13 repelling beads joined by 16 springs

Classical beads a to m move in three dimensions. Each of the springs ab, bc, bi, cd, cj, de, dm, ef, ej, fg, fl, gh, gj, hi, hk, ij has the energy r²/2, and each of the 78 pairs of beads adds 1/r, r being their distance. Springs can cross. Enclose the lowest energy E₀.

Bounds are rounded outwards (lower ones down, upper ones up), the best c down, and energies in other dimensions up. Gaps come from the printed bounds.

For any w > 0, 1/r ≥ m(w) − wr²/2 with m = (3/2)w^(1/3), and equality at w = 1/r³. Giving each pair a weight w leaves Σ m(w) plus a quadratic form in the positions, with the matrix Ω = L − L(w), where L is the springs' graph Laplacian and L(w) that of the weights. So Ω ⪰ 0 proves E₀ ≥ Σ m(w).

Equal weights. The degrees are 1, 3, 3, 3, 3, 3, 3, 3, 3, 4, 1, 1, 1, and det(λ − L) = λ(λ − 2)²(λ − 3)(λ² − 4λ + 2)(λ² − 5λ + 2)²(λ³ − 11λ² + 34λ − 26). Its lowest nonzero root, 0.4384, must cover the eigenvalue 13w of L(w), so w = 0.03372 (rounded down) and E₀ ≥ 37.79.

Paths. There are 16, 22, 20, 14, 4, 2 pairs at graph distances D = 1, 2, 3, 4, 5, 6. Try w = c/D³. By Cauchy–Schwarz a pair's r² is at most D times the sum of r² along a shortest path, so it loads each spring there by c/D², shared equally among such paths. The loads, divided by c, are
bc bi cd de ef fg gh hi: 1 + 3/4 + (25/6)/9 + (10/3)/16 + (4/3)/25 + (2/3)/36 = 2.4931
cj ej gj ij: 1 + 3/4 + (11/3)/9 + (10/3)/16 + (4/3)/25 + (2/3)/36 = 2.4376
ab dm fl hk: 1 + 2/4 + 3/9 + 4/16 + 1/25 + 1/36 = 2.1511
Loads up to 1 keep Ω ⪰ 0, so c ≈ 0.4011. The unrounded c gives m ≈ 1.1062, 0.5531, 0.3687, 0.2766, 0.2212, 0.1844 and E₀ ≥ 42.36. Testing Ω directly allows c = 0.4928, for 45.37.

Free weights. E is convex in the Gram matrix of the beads, so its minimum in 12 dimensions is easy to find, and its unrounded distances give the best w, here rounded down.
pairs | D | r | w | m
ab dm fl hk | 1 | 1.297 | 0.458 | 1.15624
bc bi cd de ef fg gh hi | 1 | 1.449 | 0.328 | 1.03447
cj ej gj ij | 1 | 1.350 | 0.406 | 1.11071
ac ai cm el em gk gl ik | 2 | 2.571 | 0.0588 | 0.58329
bd bh df fh | 2 | 2.892 | 0.0413 | 0.51849
bj dj fj hj | 2 | 2.045 | 0.116 | 0.73155
ce ci eg gi | 2 | 1.909 | 0.143 | 0.78440
cg ei | 2 | 2.700 | 0.0507 | 0.55517
ad ah bk bm dl fk fm hl | 3 | 3.918 | 0.0166 | 0.38264
aj jk jl jm | 3 | 3.342 | 0.0267 | 0.44833
be bg cf ch dg di eh fi | 3 | 3.148 | 0.032 | 0.47622
ae ag ck cl ek gm il im | 4 | 4.402 | 0.0117 | 0.34053
ak am kl lm | 4 | 4.727 | 0.00946 | 0.31724
bf dh | 4 | 4.091 | 0.0146 | 0.36661
af bl dk hm | 5 | 5.388 | 0.00639 | 0.27835
al km | 6 | 6.684 | 0.00334 | 0.22422
Ω has the diagonal 0.312, 1.569, 1.396, 1.569, 1.396, 1.569, 1.396, 1.569, 1.396, 1.805, 0.312, 0.312, 0.312, and exact elimination finds only the positive pivots 0.312, 0.629, 0.869, 1.13, 1.09, 1.17, 1.05, 1.11, 0.430, 0.185, 0.001, 0.001. So E₀ ≥ 46.210. Weights of 14 digits (0.02 s) give 46.238805, and with the best of 150 descents in 3D,
46.238805 ≤ E₀ ≤ 46.238806.

Relative to the upper bound, the gap is 18% with equal weights, 8.4% with paths, 1.9% with the best c and under 0.0001% with free weights. The relaxed optimum spans 2 dimensions (numerically), with Σx² = 34.4, 34.4 along its principal axes. In a ground state the form ½ Σ Ω_ij x_i·x_j of the 14-digit weights can't exceed their gap, 1×10⁻⁶. Past its lowest 3, the eigenvalues of that Ω exceed 0.070, so the squared distances from a plane sum to at most 3×10⁻⁵. In 1D the best found is 61.554.